SU(2) electrons at fillings 1/3, 4/5 and 5/3 of the n = 1 Landau level, with Rytova–Keldysh screening

Electrons with two degenerate flavours on the infinite plane are confined to the n = 1 Landau level, with ν particles per flux quantum. Lengths are in magnetic lengths ℓ, and energies in e²/ℓ. The sheet is polarizable, with screening length 2. The pair potential is v(r) = ∫₀^∞ exp(−z) dz/√(r² + 4z²), with transform v̂(k) = 2π/(k(1 + 2k)). The level's form factor is F = 1 − (1/2)x, with x = k². We bound ε, the least interaction energy per particle less the uniform mean field, over all flavour states, in this projected model.

Bounds are rounded outwards: lower ones and their terms down, and upper ones (the trial states' energies) up. Gaps and percentages come from the printed numbers.

The guiding centres Rⱼ have a structure factor s = ⟨|Σⱼ exp(ik·Rⱼ)|²⟩/N ≥ 0, averaged over angles and without the mean density's peak. Write x = k² and [f] = ∫s f exp(−x/2) dx. A particle has on average aₘ = 2ν − 2(−1)ᵐ + [Lₘ] ≥ 0 partners of relative angular momentum m, with Laguerre's Lₘ(x). Swapping a pair's flavours gives −(−1)ᵐ, so the SU(2) generators' structure factor, also nonnegative, has moments [Lₘ]′ = 3 − (3/2)aₘ for even m and −3 + (1/2)aₘ for odd m. Pairs of holes can't be negative in number either, so aₘ ≥ 12 − 12/ν for odd m and 4 − 4/ν for even m. With U = (1 − (1/2)x)² v̂/(4π), ε = ε₀ + [U]/2, where ε₀ = −½∫U exp(−x/2) dx = −0.224743, rounded down. Since s ≥ 0, any W ≤ U has [W] ≤ [U], and any Y ≥ 0 has [Y] ≥ 0. A certificate is a W whose moment the constraints bound from below. Interval arithmetic proves each inequality for all x > 0.

ν = 1/3.
W = 0.0165L₀ + 0.01558L₂ + 0.00352L₃ = 0.0356 − 0.04172x + 0.02614x²/2 − 0.00352x³/6 ≤ U

x | 0.5 | 1 | 2.1 | 4 | 8.6 | 15
U | 0.1648 | 0.0417 | 0.0002 | 0.0500 | 0.2705 | 0.6237
W | 0.0179 | 0.0064 | 0.0002 | 0.0403 | 0.2703 | 0.3706

So [W] = 0.05712 − 0.0712ν + 0.0165a₀ + 0.01558a₂ + 0.00352a₃, and ε ≥ −0.22475 + 0.01669 = −0.20806.

ν = 4/5.
W = 0.00797L₀ − 0.000005L₁ + 0.008105L₂ − 0.000005L₃ − 0.00003L₄ + 0.000155L₅ = 0.01619 − 0.016845x + 0.00946x²/2 − 0.001425x³/6 + 0.000745x⁴/24 − 0.000155x⁵/120 ≤ U
Y = 0.00002L₀ − 0.00001L₁ + 0.00001L₂ − 0.00001L₃ + 0.00002L₄ − 0.00001L₅ = 0.00002 − 0.00001x + 0.00003x³/6 − 0.00003x⁴/24 + 0.00001x⁵/120 ≥ 0

x | 0.5 | 1 | 2 | 4 | 7.2 | 10 | 15.2
U | 0.1648 | 0.0417 | 0 | 0.0500 | 0.1979 | 0.3454 | 0.6350
W | 0.0089 | 0.0039 | −0.00002 | 0.0159 | 0.1099 | 0.2645 | 0.6279
Y | 0.00002 | 0.00001 | 0.00002 | 0.0001 | 0.0001 | 0.0008 | 0.0183

So [W] − [Y]′ = 0.03156 − 0.03238ν + 0.008a₀ + 0.00812a₂ + 0.00016a₅, and ε ≥ −0.22475 + 0.00282 = −0.22193.

ν = 5/3. Use the first certificate again.

So [W] ≥ 0.006677 + 0.0165(a₀ − 8/5) + 0.01558(a₂ − 8/5) + 0.00352(a₃ − 24/5), and ε ≥ −0.224743 + 0.003338 = −0.221405.

Upper bounds come from Hartree–Fock states with full flavours and one partly filled. Uniform occupation f of a flavour gives its particles fε₀.

State | ν = 1/3 | ν = 4/5 | ν = 5/3
uniform occupation | −0.0749 | −0.1797 | −0.19477
stripes | −0.1810 (period 5.2) | −0.2093 (period 5.7) | −0.21599 (period 5.2)
triangular Wigner crystal | −0.1898 | −0.2146 (of holes) | −0.21777 (of holes)
triangular crystal of 2-particle bubbles | −0.1878 | −0.2084 (of holes) | −0.21736 (of holes)
triangular crystal of 3-particle bubbles | −0.1729 | – | −0.21439 (of holes)

Optimized lower bounds follow, first from the pair constraints up to a given m, and last with one group of them left out.

Constraints | ν = 1/3 | ν = 4/5 | ν = 5/3 | Time
s ≥ 0 alone | −0.2248 | −0.2248 | −0.22475 | –
m ≤ 1 | −0.2248 | −0.2248 | −0.22475 | 0.04 s
m ≤ 3 | −0.2081 | −0.2224 | −0.22141 | 0.06 s
m ≤ 5 | −0.2078 | −0.2219 | −0.22134 | 0.08 s
m ≤ 7 | −0.2077 | −0.2219 | −0.22132 | 0.09 s
m ≤ 11 | −0.2076 | −0.2218 | −0.22130 | 0.2 s
m ≤ 15 | −0.2075 | −0.2218 | −0.22129 | 0.2 s
m ≤ 19 | −0.2075 | −0.2217 | −0.22129 | 0.2 s
m ≤ 19 without aₘ ≥ 0 | −0.2248 | −0.2248 | −0.22129 | –
m ≤ 19 without the flavour channel | −0.2075 | −0.2218 | −0.22129 | –
m ≤ 19 without hole pairs | – | – | −0.22475 | –

With gaps relative to the best trial energy:
At ν = 1/3, −0.2075 ≤ ε ≤ −0.1898 (9.3%); at maximal polarization, the pair constraints of the one partly filled flavour give ε ≥ −0.2074.
At ν = 4/5, −0.2217 ≤ ε ≤ −0.2146 (3.3%); at maximal polarization, the pair constraints of the one partly filled flavour give ε ≥ −0.2176.
At ν = 5/3, −0.22129 ≤ ε ≤ −0.21777 (1.6%); at maximal polarization, the pair constraints of the one partly filled flavour give ε ≥ −0.22126.

The first amplitudes at the relaxations' optima are uncertified, and 0 means under 0.0005.

m | 0 | 1 | 2 | 3 | 4 | 5 | 6 | 7
pseudopotential Vₘ | 0.377 | 0.310 | 0.290 | 0.248 | 0.221 | 0.201 | 0.186 | 0.174
ν = 1/3: aₘ with pair constraints | 0 | 0.22 | 0 | 0 | 0 | 2.92 | 3.45 | 0
in the best trial state | 0 | 0.28 | 0 | 1.40 | 0 | 2.08 | 0 | 1.52
ν = 4/5: aₘ with pair constraints | 0 | 3.07 | 0 | 1.03 | 3.93 | 0.41 | 0.08 | 4.76
in the best trial state | 0 | 3.00 | 0 | 3.04 | 0 | 3.18 | 0 | 3.35
ν = 5/3: aₘ with pair constraints | 1.60 | 4.84 | 1.60 | 4.80 | 1.60 | 5.38 | 2.29 | 4.80